Ground-state energy in 4 dimensions of jellium with the Riesz repulsion 1/r²

Identical classical particles lie in 4 dimensions at mean density 1, with the pair energy v(r) = 1/r². A uniform neutralizing background removes the k = 0 Fourier component. Bound e₀, the infimum of the energy per particle e over all periodic configurations, with any cell and any number of particles in it.

Bounds are rounded outwards (lower ones down, upper ones up). Gaps come from the printed bounds.

The potential is a mixture of Gaussians, v = ∫ exp(−τr²) dμ with dμ = dτ. Each is positive and has a positive transform, so it contributes at least the larger of 0 and [(π/τ)² − 1]/2, before the background is subtracted. So split v at τ = π into the narrow part s = exp(−πr²)/r² and the wide part w, with ŵ(k) = ∫₀^π (π/τ)² exp(−π²k²/τ) dμ. Poisson summation gives
e = b + ½ Σ n s(r) + ½ Σ m ŵ(k),
where n is the mean number of partners at distance r, m ≥ 0 is the Bragg intensity at |k| > 0 (1 for each reciprocal vector of a lattice), and transforms use exp(−2πik·x). Both sums are nonnegative, as in Onsager's argument, so e₀ ≥ b = [−ŝ(0) − w(0)]/2 ≈ (−3.1415927 − 3.1415927)/2, which rounds down to −3.1415927. Here v obeys Newton's theorem, so charges can be smeared over balls of unit volume instead. Their radius is a = 0.67094, and Lieb and Narnhofer's bound is −(4/3)/a² ≥ −2.9620.

Crystals, with both sums taken over all shells and their tails bounded:
crystal | first two r (n) | ½ Σ n s | first two k (m) | ½ Σ m ŵ | e, at most
D₄ | 1.189 (24), 1.682 (24) | 0.100409 | 1.189 (24), 1.682 (24) | 0.100409 | −2.940774
A₄ | 1.156 (20), 1.636 (30) | 0.113196 | 1.094 (10), 1.34 (20) | 0.117636 | −2.910760
A₄* | 1.094 (10), 1.34 (20) | 0.117636 | 1.156 (20), 1.636 (30) | 0.113196 | −2.910760
ℤ⁴ | 1 (8), 1.414 (24) | 0.184502 | 1 (8), 1.414 (24) | 0.184502 | −2.772588

The sums can't both be small. For any radial Schwartz function g, Σ n g(r) − Σ m ĝ(k) = ĝ(0) − g(0), so g ≤ s and ĝ ≥ −ŵ give Cohn and Kumar's bound e₀ ≥ b + [ĝ(0) − g(0)]/2. One shell, the same in r and k, satisfies this identity for every cubic in x = πr² times e⁻ˣ if x² − 6x + 6 = 0 and n = m = eˣ/(x − 1). The larger root is x = 4.732, so r = 1.2273 and n = 30.42. A cubic can thus gain at most (30.42/2)(0.005848 + 0.005848), which rounds up to 0.178. With x = πr² and y = πk², the transform takes x, x², x³ times e⁻ˣ to 2 − y, 6 − 6y + y², 24 − 36y + 12y² − y³ times e⁻ʸ. So
g = (−0.177 + 0.0527x + 0.124x² − 0.0207x³) e⁻ˣ has
ĝ = (0.1756 − 0.0515y − 0.1244y² + 0.0207y³) e⁻ʸ.
Interval arithmetic proves both inequalities for this pair, which gains 0.1763: e₀ ≥ −2.966.

Optimized polynomials, verified in the same way. Gaps are relative to the correlation energy, 2.941, by which the upper bound undercuts the 0 of uncorrelated particles. The shells (uncertified) are the first with a weight over 0.001 in the relaxed optimum, the cheapest n, m ≥ 0 that obey Poisson's formula to that degree. No configuration need have them.
degree | r (n) | k (m) | lower bound | gap | seconds
3 | 1.227 (30.4) | 1.227 (30.4) | −2.9638 | 0.78% | 0.04
7 | 1.206 (26.9), 1.938 (101) | 1.206 (26.9), 1.938 (101) | −2.95071 | 0.34% | 0.06
11 | 1.204 (26.5), 1.904 (83.1) | 1.204 (26.5), 1.904 (83.1) | −2.94949 | 0.30% | 0.07
19 | 1.204 (26.4), 1.891 (76.1) | 1.204 (26.4), 1.891 (76.1) | −2.94911 | 0.28% | 0.1
31 | 1.204 (26.4), 1.89 (75.7) | 1.204 (26.4), 1.89 (75.7) | −2.949091 | 0.28% | 0.2
So −2.949091 ≤ e₀ ≤ −2.940774.

On the D₄ crystal, the slack n (s − g)/2 or m (ŵ + ĝ)/2 of the last g is shared as 4.6% at r = 1.189, 38.4% at r = 1.682, 6.6% at r = 2.06, 4.6% at k = 1.189, 38.4% at k = 1.682, 6.6% at k = 2.06 and 0.8% farther out.

With the g of degree 31, Σ n (s − g) is at most twice the gap of 0.008317 in any configuration at least as good as the best crystal here. For r ≤ 0.95, s − g ≥ 0.033, so a particle averages at most 0.51 partners there, where an ideal gas has 4.0.